Magnetization steps of spins 3/2 on an 11-site fragment of the face-centred cubic lattice

All 11 sites have spin s = 3/2. H = Σ J Sᵢ·Sⱼ over 15 bonds:
J = 1 on 1–4, 1–5, 2–3, 2–4, 2–6, 2–7, 4–5, 4–7, 6–7, 6–8, 6–9, 7–9, 9–10, 9–11, 10–11
Bound the lowest energy E(S) of each total spin. With M the total Sᶻ, which M are provably the ground state's in H − hM?

Bounds on E(S) are rounded outwards (lower ones down, upper ones up), and the largest ε is rounded up. Gaps, steps and percentages come from the printed numbers.

The polarized state has E(33/2) = 15×2.25 = 33.75. A magnon Σ uᵢS⁻ᵢ lowers this by ε if εuᵢ = Σⱼ J sⱼ(uᵢ − uⱼ). Here Σⱼ J sⱼ is 3 on {1,5,10,11}, 6 on {2,4,6,7,9} and 1.5 on {3,8}, which leads to ε(ε − 9/2)²(ε⁴ − (33/2)ε³ + (315/4)ε² − (405/4)ε + 567/16)(ε⁴ − (39/2)ε³ + (495/4)ε² − (1107/4)ε + 2673/16) = 0. The largest ε is the top root of ε⁴ − (33/2)ε³ + (315/4)ε² − (405/4)ε + 567/16, just under 8.825. With each spin split into 2s spins 1/2, magnons are bosons whose hard cores and SᶻSᶻ repulsion (J > 0) only raise the energy, so E(33/2 − k) ≥ 33.75 − 8.825k, and ε is the saturation field.

For S = 17/2, split H − 3.4M into solvable pieces, whose minima add up to a lower bound. S(A) sums the spins on the sites A, and a ⊗ b → c gives the sizes of two spins and of their sum. M′ is a piece's own M:
  0.2 S₁·S₅ − 0.6M′ is least at 3/2 ⊗ 3/2 → 2: 0.2×(−0.75) − 0.6×2 = −1.35; likewise S₁₀·S₁₁
  S₂·S₃ − 2M′ is least at 3/2 ⊗ 3/2 → 1: −2.75 − 2×1 = −4.75; likewise S₆·S₈
  0.4 S₂·S₆ − 0.3M′ is least at 3/2 ⊗ 3/2 → 0: 0.4×(−3.75) − 0.3×0 = −1.5
  0.2 S₂·S(4,6) is least at 3/2 ⊗ 3 → 3/2: 0.2×(−6) = −1.2; likewise S₆·S(2,9)
  0.2 S₄·S(1,5,7) − 0.8M′ is least at 3/2 ⊗ 9/2 → 3: 0.2×(−8.25) − 0.8×3 = −4.05; likewise S₉·S(7,10,11)
  0.4 S(1,4,5)² − 2M′ is least at spin 3/2: 0.4×3.75 − 2×(3/2) = −1.5; likewise S(9,10,11)²
  0.4 S(2,4,7)² − 0.6M′ is least at spin 1/2: 0.4×0.75 − 0.6×(1/2) = 0; likewise S(6,7,9)²
  0.1 S(2,6,7)² − 0.5M′ is least at spin 3/2: 0.1×3.75 − 0.5×(3/2) = −0.375
Bonds in several pieces get their full J: 0.8 + 0.2 = 1 on 1–4, 1–5, 2–4, 2–7, 4–7; 0.4 + 3×0.2 = 1 on 2–6 (and bonds equivalent by symmetry). The pieces' fields total 2 + 0.8 + 0.6 = 3.4 on 1, 4, 5, 9, 10, 11; 2 + 0.6 + 0.5 + 0.3 = 3.4 on 2, 6; 2 on 3, 8; 2×0.8 + 2×0.6 + 0.5 = 3.3 on 7. The field missing on single spins costs at most 2×1.4×(3/2) + 0.1×(3/2) = 4.35. Subtract the squares' s(s+1) terms, 19.125. The sum is −2×1.35 − 2×4.75 − 1.5 − 2×1.2 − 2×4.05 − 2×1.5 − 0.375 − 4.35 − 19.125 = −51.05, so at M = S, E(S) ≥ −51.05 + 3.4S.

A moment bound minimizes ⟨H⟩ requiring only ⟨O†O⟩ ≥ 0 for spin polynomials O of a given degree (at degree 3, scalars and vectors on connected sites), and that S² acts as S(S+1) in the moments used. From degree 2 it also uses two facts about a sector's lowest state: ⟨[H, Sᵢ·Sⱼ×Sₖ]⟩ = 0, and ⟨[O, [H, O]]⟩ ≥ 0 for O = Σ c Sᵢ·Sⱼ. At S = 17/2 the sizes are 21 (<0.1 s), 442 (0.6 s) and 1375 (2 s) moments. Certified bounds on E(S), with the pieces retuned for each S:
S | multiplets | magnons ≥ | pieces ≥ | degree 1 ≥ | degree 2 ≥ | degree 3 ≥ | trial ≤
31/2 | 10 | 24.925 | 23.785 | 7.152 | 24.792 | 24.925 | 24.926
29/2 | 55 | 16.100 | 14.250 | 0.135 | 16.658 | 16.888 | 16.909
27/2 | 220 | 7.275 | 5.975 | −6.218 | 9.288 | 9.570 | 9.630
25/2 | 704 | −1.550 | −2.250 | −11.874 | 2.632 | 2.947 | 3.035
23/2 | 1892 | −10.375 | −8.250 | −16.766 | −3.344 | −3.011 | −2.907
21/2 | 4400 | −19.200 | −14.015 | −20.810 | −8.651 | −8.304 | −8.197
19/2 | 9020 | −28.025 | −18.277 | −23.954 | −13.213 | −12.862 | −12.778
17/2 | 16,500 | −36.850 | −22.108 | −26.280 | −16.853 | −16.516 | −16.431
15/2 | 27,148 | −45.675 | −25.250 | −28.200 | −19.562 | −19.212 | −19.123
13/2 | 40,348 | −54.500 | −27.000 | −29.791 | −21.634 | −21.257 | −20.931
11/2 | 54,220 | −63.325 | −28.500 | −31.065 | −23.330 | −22.952 | −22.577
9/2 | 65,680 | −72.150 | −29.750 | −32.033 | −24.672 | −24.303 | −24.179
7/2 | 71,060 | −80.975 | −30.250 | −32.710 | −25.675 | −25.318 | −25.097
5/2 | 67,232 | −89.800 | −30.750 | −33.110 | −26.349 | −26.010 | −25.637
3/2 | 52,844 | −98.625 | −30.750 | −33.242 | −26.705 | −26.396 | −26.127
1/2 | 29,150 | −107.450 | −30.750 | −33.099 | −26.728 | −26.475 | −26.401

Relative to the spectrum's width, about 33.75 + 26.401 = 60.151, the worst gaps to the trial energies are 135% for magnons (at S = 1/2), 10% for pieces (at S = 15/2), 30% for degree 1 (at S = 31/2), 1.3% for degree 2 (at S = 11/2) and 0.62% for degree 3 (at S = 11/2).

M = S is lowest wherever its trial energy − hS is below the lower bound − hS′ of every other spin S′. That proves these steps below saturation:
  M = 1/2 between h = 0 and −26.396 + 26.401 = 0.005
  M = 9/2 between h = −24.179 + 25.318 = 1.139 and −22.952 + 24.179 = 1.227
  M = 15/2 between h = −19.123 + 21.257 = 2.134 and −16.516 + 19.123 = 2.607
  M = 17/2 between h = −16.431 + 19.212 = 2.781 and −12.862 + 16.431 = 3.569
  M = 19/2 between h = −12.778 + 16.516 = 3.738 and −8.304 + 12.778 = 4.474
  M = 21/2 between h = −8.197 + 12.862 = 4.665 and −3.011 + 8.197 = 5.186
  M = 23/2 between h = −2.907 + 8.304 = 5.397 and 2.947 + 2.907 = 5.854
  M = 25/2 between h = 3.035 + 3.011 = 6.046 and 9.57 − 3.035 = 6.535
  M = 27/2 between h = 9.63 − 2.947 = 6.683 and 16.888 − 9.63 = 7.258
  M = 29/2 between h = 16.909 − 9.57 = 7.339 and 24.925 − 16.909 = 8.016
  M = 31/2 between h = 24.926 − 16.888 = 8.038 and 33.75 − 24.926 = 8.824
The widest of these, at 17/33 of the full M, spans 8.9% of the saturation field. The table leaves M = 3/2, 5/2, 7/2, 11/2 and 13/2 undecided.